A moment hierarchy for spins 5/2 on a pair of 5-rings joined by one bond

All 10 sites have spin s = 5/2. H = Σ J Sᵢ·Sⱼ over 11 bonds:
J = 3 on 1–2, 1–5, 2–3, 4–5, 6–7, 6–10, 7–8, 9–10
J = 1 on 1–6, 3–4, 8–9
It has 6.0×10⁷ states and 8 site symmetries. Enclose its ground-state energy E₀.

Bounds, including those in the coupled state's steps, are rounded outwards (lower ones down, upper ones up). Gaps and percentages come from the printed bounds.

Luttinger–Tisza. As a matrix, J + diag(μ) ⪰ 0 for μ = 6.68 on {1,6}, 5.68 on {2,5,7,10} and 2.59 on {3,4,8,9}. Then H + ½Σ μSᵢ² is a sum of squares, and E₀ ≥ −½Σ μ s(s+1) = −½(2×6.68×8.75 + 4×5.68×8.75 + 4×2.59×8.75) ≥ −203.18. With s² instead, unentangled states have ⟨H⟩ ≥ −145.13.

Or split H into solvable pieces and their symmetry images, and add up the minima. S(A) sums the spins on the sites A:
  0.5 S₁·S(2,5,6) ≥ −0.5×(5/2)×(15/2 + 1) = −10.625; likewise S₆·S(1,7,10)
  2.5 S₂·S(1,3) ≥ −2.5×(5/2)×(5 + 1) = −37.5; likewise S₅·S(1,4), S₇·S(6,8) and S₁₀·S(6,9)
  0.5 S₃·S(2,4) ≥ −0.5×(5/2)×(5 + 1) = −7.5; likewise S₄·S(3,5), S₈·S(7,9) and S₉·S(8,10)
Pairs in several pieces get their full J: 2.5 + 0.5 = 3 on 1–2, 2–3; 2×0.5 = 1 on 1–6, 3–4 (and pairs equivalent by symmetry). So E₀ ≥ −2×10.625 − 4×37.5 − 4×7.5 = −201.25. Luttinger–Tisza's optimum would make 2.5 S₂·S(1,3) ≈ −41.4, below its minimum.

From above, couple spins of sizes a and b to c (a ⊗ b → c), step by step. In a coupled state Sᵢ acts as gᵢS(A) (projection theorem), with g = 1 at first. Joining A to B adds the energy K times the product S(A)·S(B), where K = Σ J gᵢgⱼ over the bonds between them:
  Align S(1,3) to 5: g = 1/2.
  Align S(6,8) to 5: g = 1/2.
  S(1,3) with S₂, 5 ⊗ 5/2 → 5/2: product (8.75 − 30 − 8.75)/2 = −15, K = 2×3×(1/2) = 3, energy −45; g scales by (30 − 15)/8.75 = 12/7 and −5/7.
  S(1,2,3) with S₄, 5/2 ⊗ 5/2 → 5: product (30 − 8.75 − 8.75)/2 = 6.25, K = 1×(6/7) = 6/7, energy 75/14; g scales by 1/2 and 1/2.
  S(1,2,3,4) with S₅, 5 ⊗ 5/2 → 5/2: product (8.75 − 30 − 8.75)/2 = −15, K = 3×(3/7) + 3×(1/2) = 39/14, energy −585/14; g scales by (30 − 15)/8.75 = 12/7 and −5/7.
  S(1…5) with S₁₀, 5/2 ⊗ 5/2 → 5: product (30 − 8.75 − 8.75)/2 = 6.25, K = 0, energy 0; g scales by 1/2 and 1/2.
  S(1…5,10) with S₉, 5 ⊗ 5/2 → 5/2: product (8.75 − 30 − 8.75)/2 = −15, K = 3×(1/2) = 1.5, energy −22.5; g scales by (30 − 15)/8.75 = 12/7 and −5/7.
  S(1…5,9,10) with S₇, 5/2 ⊗ 5/2 → 5: product (30 − 8.75 − 8.75)/2 = 6.25, K = 0, energy 0; g scales by 1/2 and 1/2.
  S(1…5,7,9,10) with S(6,8), 5 ⊗ 5 → 0: product (0 − 30 − 30)/2 = −30, K = 1×(108/343)×(1/2) + 2×3×(1/2)×(1/2) + 1×(−5/14)×(1/2) + 3×(3/7)×(1/2) = 2911/1372, energy < −63.6516.
So E₀ ≤ −45 + 75/14 − 585/14 − 22.5 − 63.6516 < −167.58, with S = 0.

Matrix-product states of spin 0 keeping 10, 30 and 56 multiplets (1 s) certify E₀ ≤ −173.73, −173.77 and −173.77. From below, minimize ⟨H⟩ over moments that obey ⟨O†O⟩ ≥ 0 for O in a growing span of operators, and two commutator conditions that any ground state meets. Quadratics are Sᵢ·Sⱼ, Sᵢ×Sⱼ and the symmetric traceless tensors SᵢᵃSⱼᵇ (also with i = j). Gaps are relative to the best trial energy, −173.77:
  the identity and the 10 spins, which is Luttinger–Tisza with the best μ (12 moments, <0.1 s): E₀ ≥ −203.08, gap 17%
  + quadratics on the 11 bonds (76 moments, <0.1 s): E₀ ≥ −176.27, gap 1.4%
  + quadratics on 25 pairs within distance 2 (158 moments, 0.1 s): E₀ ≥ −174.98, gap 0.70%
  + quadratics on all 45 pairs (197 moments, 0.2 s): E₀ ≥ −174.83, gap 0.61%
  + ⟨[H, Sᵢ·Sⱼ×Sₖ]⟩ = 0 (197 moments, 0.1 s): E₀ ≥ −174.66, gap 0.51%
  + ⟨[O†, [H, O]]⟩ ≥ 0 (197 moments, 0.4 s): E₀ ≥ −174.41, gap 0.37%
  + Sᵢ(Sⱼ·Sₖ) and Sᵢ·Sⱼ×Sₖ on connected sites (479 moments, 0.6 s): E₀ ≥ −173.89, gap 0.069%
So −17.389 ≤ E₀/10 ≤ −17.377. Entanglement gains at least −145.13 + 173.77 = 28.64, and the enclosure's width, 0.12, is 0.42% of that.

The quadratics gain 28.25 in reaching −174.83. That bound falls to −176.89 (7% of the gain lost) without Sᵢ·Sⱼ, falls to −196.41 (76% of the gain lost) without Sᵢ×Sⱼ and barely changes without the tensors.

Uncertified mean ⟨Sᵢ·Sⱼ⟩ in the last relaxation (trial state in brackets), for 39 of the 45 pairs:
  distance 1: −6.49 (−6.47) on 4 pairs like 1–2, −5.76 (−5.72) on 1–6, −7.47 (−7.41) on 4 pairs like 2–3, −0.30 (−0.77) on 2 pairs like 3–4
  distance 2: 4.45 (4.30) on 4 pairs like 1–3, 4.47 (4.41) on 4 pairs like 1–7, −2.10 (−1.86) on 4 pairs like 2–4
  distance 3: −3.92 (−3.76) on 4 pairs like 1–8
  distance 4: 3.17 (3.02) on 8 pairs like 2–8
  distance 5: −2.88 (−2.65) on 4 pairs like 3–8
The pieces' gap of 16% arises as the trial state's unrounded correlations give 0.5 S₁·S(2,5,6) ≈ −9.3 against −10.625, 2.5 S₂·S(1,3) ≈ −34.7 against −37.5 and 0.5 S₃·S(2,4) ≈ −4.1 against −7.5.

With ⟨H⟩ at most the trial energy, quadratics and commutators certify that in any ground state ⟨Sᵢ·Sⱼ⟩, averaged over the 2 pairs like 3–4, is in [−2.66, 2.34], which leaves its sign open. Likewise S(S+1) ≤ 2.8, so the total spin is at most 1.